Beyond T2 with three-electron density matrices: maleic anhydride (C₄H₂O₃) with C2–H1 at 1.6 Å, (6e, 6o)

The model geometry is planar C2v, with these bond lengths in Å: C1–O1, C4–O2 1.19; C1–C2, C3–C4 1.49; C1–O3, C4–O3 1.37; C2–C3 1.33; C2–H1, C3–H2 1.07. Angles: O3–C1–C2 107°, O1–C1–C2 130°, H1–C2–C1 122°. From there C2–H1 is set to 1.6 Å, the pieces moving rigidly. H is the Coulomb Hamiltonian of 6 electrons in the 6 natural orbitals of a ¹A′ CASSCF/6-31G solution, with 22 inner orbitals (19 a′, 3 a″) kept full. This finite model is defined by its integrals in double precision, and its lower bounds say nothing about the continuum.

Orbitals (Cs labels; main atomic weights):
1 (a′): σ(C1–C2); C2 2p 36%, C1 2p 30%, C1 2s 16%
2 (a′): σ(C2–H1); H1 1s 44%, C2 2p 42%
3 (a″): π(C1–O1); O1 2p 63%, C1 2p 33%
4 (a″): π*(C1–O1); C1 2p 54%, O1 2p 36%
5 (a′): σ*(C2–H1); H1 1s 55%, C2 2p 28%
6 (a′): σ*(C1–C2); C2 2p 36%, C1 2s 25%, C1 2p 22%

The determinant Φ with occupations |222000⟩ lies at −376.9325 hartree. E is H's lowest singlet eigenvalue, in millihartree (mEh) from there, and −E will be called the correlation energy. How much of the gap that the two-electron conditions leave do the four three-electron conditions close, and which of them matter?

Energy bounds are rounded outwards (lower ones down, upper ones up). The gaps and percentages that follow come from the printed numbers.

⟨H⟩ is linear in the one- and two-electron density matrices (the moments), so its minimum under conditions that every state obeys is a lower bound, here certified in interval arithmetic. The minimizing moments are called the optimum. With annihilators a, occupations n = a†a and their total N, ⟨B†B⟩ ≥ 0 for any linear combination B of monomials aa (D), a†a† (Q) or a†a (G). For aaa (T1) or a†aa (T2), the three-electron terms cancel in ⟨B†B + BB†⟩ ≥ 0. The moments are spin-invariant, and obey the sum rules ⟨X(N − 6)⟩ = ⟨XS_z⟩ = 0 for X = 1 or a†a.

Full CI (95 ¹A′ functions) gives a state Ψ with the leading weights |222000⟩ 0.913, |220200⟩ 0.039, |202020⟩ 0.036, |022002⟩ 0.0059, |200220⟩ 0.0015, |112011⟩ 0.0014. Ψ proves E ≤ −91.5616 and is numerically exact, so a lower bound's gap to that is its own slack. With two-electron moments alone:
conditions | E ≥ | gap | gap over −E | seconds
DQG | −95.37 | 3.8084 | 4.2% | 0.08
DQG+T1 | −92.220 | 0.6584 | 0.72% | 0.3
DQG+T1+T2 | −91.6164 | 0.0548 | 0.060% | 0.7

T1 and T2 each ask only that a sum of two squares be positive. With three-electron moments as further unknowns, each square can be held positive alone: ⟨B†B⟩ ≥ 0 for B of type aaa (D3) and a†a†a† (Q3), which add up to T1, and a†aa (E3) and a†a†a (F3), which add up to T2. The sum rules, now also with X = a†a†aa, tie the 20 electron triples to the 15 pairs. The unknowns grow from 204 to 1,579, and the new conditions are matrices of these sizes, by spatial symmetry.
operators | a′ | a″
D3, Q3, spin 1/2 | 36 | 34
D3, Q3, spin 3/2 | 8 | 12
E3, F3, spin 1/2 | 112 | 104
E3, F3, spin 3/2 | 44 | 46

Each line below adds some of them to DQG+T1+T2. An eigenvalue is the least value of a condition's mean square over B with coefficients of norm 1, and the last column has those below −10⁻⁵ of the conditions left out, at the optimum found. That optimum is uncertified. Its three-electron moments do not enter ⟨H⟩ and need not be unique, so one violated inequality can sometimes be mended at no cost, even where the whole condition cannot.
added | E ≥ | gap over −E | share of the DQG+T1+T2 gap closed | seconds | eigenvalues
D3 and Q3 | −91.6163 | 0.060% | 0.2% | 6.4 | E3 −0.00083, F3 −0.00085
E3 | −91.5651 | 0.0038% | 94% | 6.0 | Q3 −0.00029, F3 −0.00047
F3 | −91.5661 | 0.0049% | 92% | 6.2 | D3 −0.00042, E3 −0.00061
E3 and F3 | −91.5624 | 0.00087% | 99% | 10 | –
all four | −91.5623 | 0.00076% | 99% | 8.2 | –

With D3 and Q3, the optimum violates F3, for example on orbitals 1 [σ(C1–C2)] and 3 [π(C1–O1)]. For B = a†₁↑a†₃↑a₃↓, B†B = (1−n₁↑)(1−n₃↑)n₃↓ = n₃↓ − n₁↑n₃↓ − n₃↑n₃↓ + n₁↑n₃↑n₃↓ has the mean 0.00001 in Ψ, but −0.00009 in that optimum. T2 lets this pass, because the optimum's ⟨BB†⟩ is about 0.00031, which makes up for it. Imposing this inequality alone gains next to nothing.

With E3, the optimum violates F3, for example on orbitals 1 [σ(C1–C2)], 2 [σ(C2–H1)], 3 [π(C1–O1)], 4 [π*(C1–O1)] and 6 [σ*(C1–C2)]. Take B₁ = a†₄↑a†₄↓a₁↓, B₂ = a†₃↑a†₃↓a₁↓ and B₃ = a†₂↑a†₂↓a₆↓.
rounded mean of | Ψ | optimum
B₁†B₁ = n₁↓(1−n₄↑)(1−n₄↓) = n₁↓ − n₁↓n₄↑ − n₁↓n₄↓ + n₁↓n₄↑n₄↓ | 0.94990 | 0.94989
B₂†B₂ = n₁↓(1−n₃↑)(1−n₃↓) | 0.04021 | 0.04021
B₃†B₃ = (1−n₂↑)(1−n₂↓)n₆↓ | 0.00046 | 0.00046
B₁†B₂ = n₁↓a†₃↑a†₃↓a₄↓a₄↑ | −0.19534 | −0.19535
B₁†B₃ = a†₁↓a₄↓a₄↑a†₂↑a†₂↓a₆↓ = a†₁↓a†₂↑a†₂↓a₆↓a₄↓a₄↑ | 0.00008 | 0.00001
B₂†B₃ = a†₁↓a₃↓a₃↑a†₂↑a†₂↓a₆↓ = a†₁↓a†₂↑a†₂↓a₆↓a₃↓a₃↑ | −0.00002 | 0.00028
For B = B₁ + 5B₂ − 3B₃, the last column gives ⟨B†B⟩ = 0.94989 + 25×0.04021 + 9×0.00046 − 10×0.19535 − 6×0.00001 − 30×0.00028 = −0.00268, against 0.00601 in Ψ. T2 lets this pass, because the optimum's ⟨BB†⟩ is about 8.8, which makes up for it. Imposing this 3×3 block alone gains next to nothing.

With F3, the optimum violates E3, for example on orbitals 1 [σ(C1–C2)], 3 [π(C1–O1)], 4 [π*(C1–O1)], 5 [σ*(C2–H1)] and 6 [σ*(C1–C2)]. Take B₁ = a†₆↓a₃↓a₃↑, B₂ = a†₆↓a₄↓a₄↑ and B₃ = a†₁↓a₅↓a₅↑.
rounded mean of | Ψ | optimum
B₁†B₁ = n₃↑n₃↓(1−n₆↓) = n₃↑n₃↓ − n₃↑n₃↓n₆↓ | 0.95015 | 0.95013
B₂†B₂ = n₄↑n₄↓(1−n₆↓) | 0.04036 | 0.04037
B₃†B₃ = (1−n₁↓)n₅↑n₅↓ | 0.00047 | 0.00047
B₁†B₂ = (1−n₆↓)a†₃↑a†₃↓a₄↓a₄↑ | −0.19536 | −0.19537
B₁†B₃ = a†₃↑a†₃↓a₆↓a†₁↓a₅↓a₅↑ = −a†₁↓a†₃↑a†₃↓a₆↓a₅↓a₅↑ | 0.00004 | −0.00001
B₂†B₃ = a†₄↑a†₄↓a₆↓a†₁↓a₅↓a₅↑ = −a†₁↓a†₄↑a†₄↓a₆↓a₅↓a₅↑ | 0.00000 | 0.00044
For B = B₁ + 5B₂ − 4B₃, the last column gives ⟨B†B⟩ = 0.95013 + 25×0.04037 + 16×0.00047 − 10×0.19537 + 8×0.00001 − 40×0.00044 = −0.00432, against 0.01275 in Ψ. T2 lets this pass, because the optimum's ⟨BB†⟩ is about 15, which makes up for it. Imposing this 3×3 block alone gains next to nothing.

The optima can be compared with Ψ. In this selection, n with no arrow counts both spins.
rounded mean of | Ψ | all four | DQG+T1+T2 | DQG
n₁ | 1.982 | 1.982 | 1.982 | 1.979
n₂ | 1.922 | 1.922 | 1.922 | 1.921
n₃ | 1.917 | 1.917 | 1.917 | 1.915
n₄ | 0.083 | 0.083 | 0.083 | 0.086
n₅ | 0.078 | 0.078 | 0.078 | 0.079
n₆ | 0.017 | 0.017 | 0.017 | 0.020
a†₄↑a†₄↓a₃↓a₃↑ | −0.197 | −0.197 | −0.197 | −0.200
a†₅↑a†₅↓a₂↓a₂↑ | −0.190 | −0.190 | −0.190 | −0.191
a†₆↑a†₆↓a₁↓a₁↑ | −0.080 | −0.080 | −0.080 | −0.087

So −91.5623 ≤ E ≤ −91.5616. The three-electron conditions divide the gap by about 0.0548/0.0007 = 78, for 12 times the run time.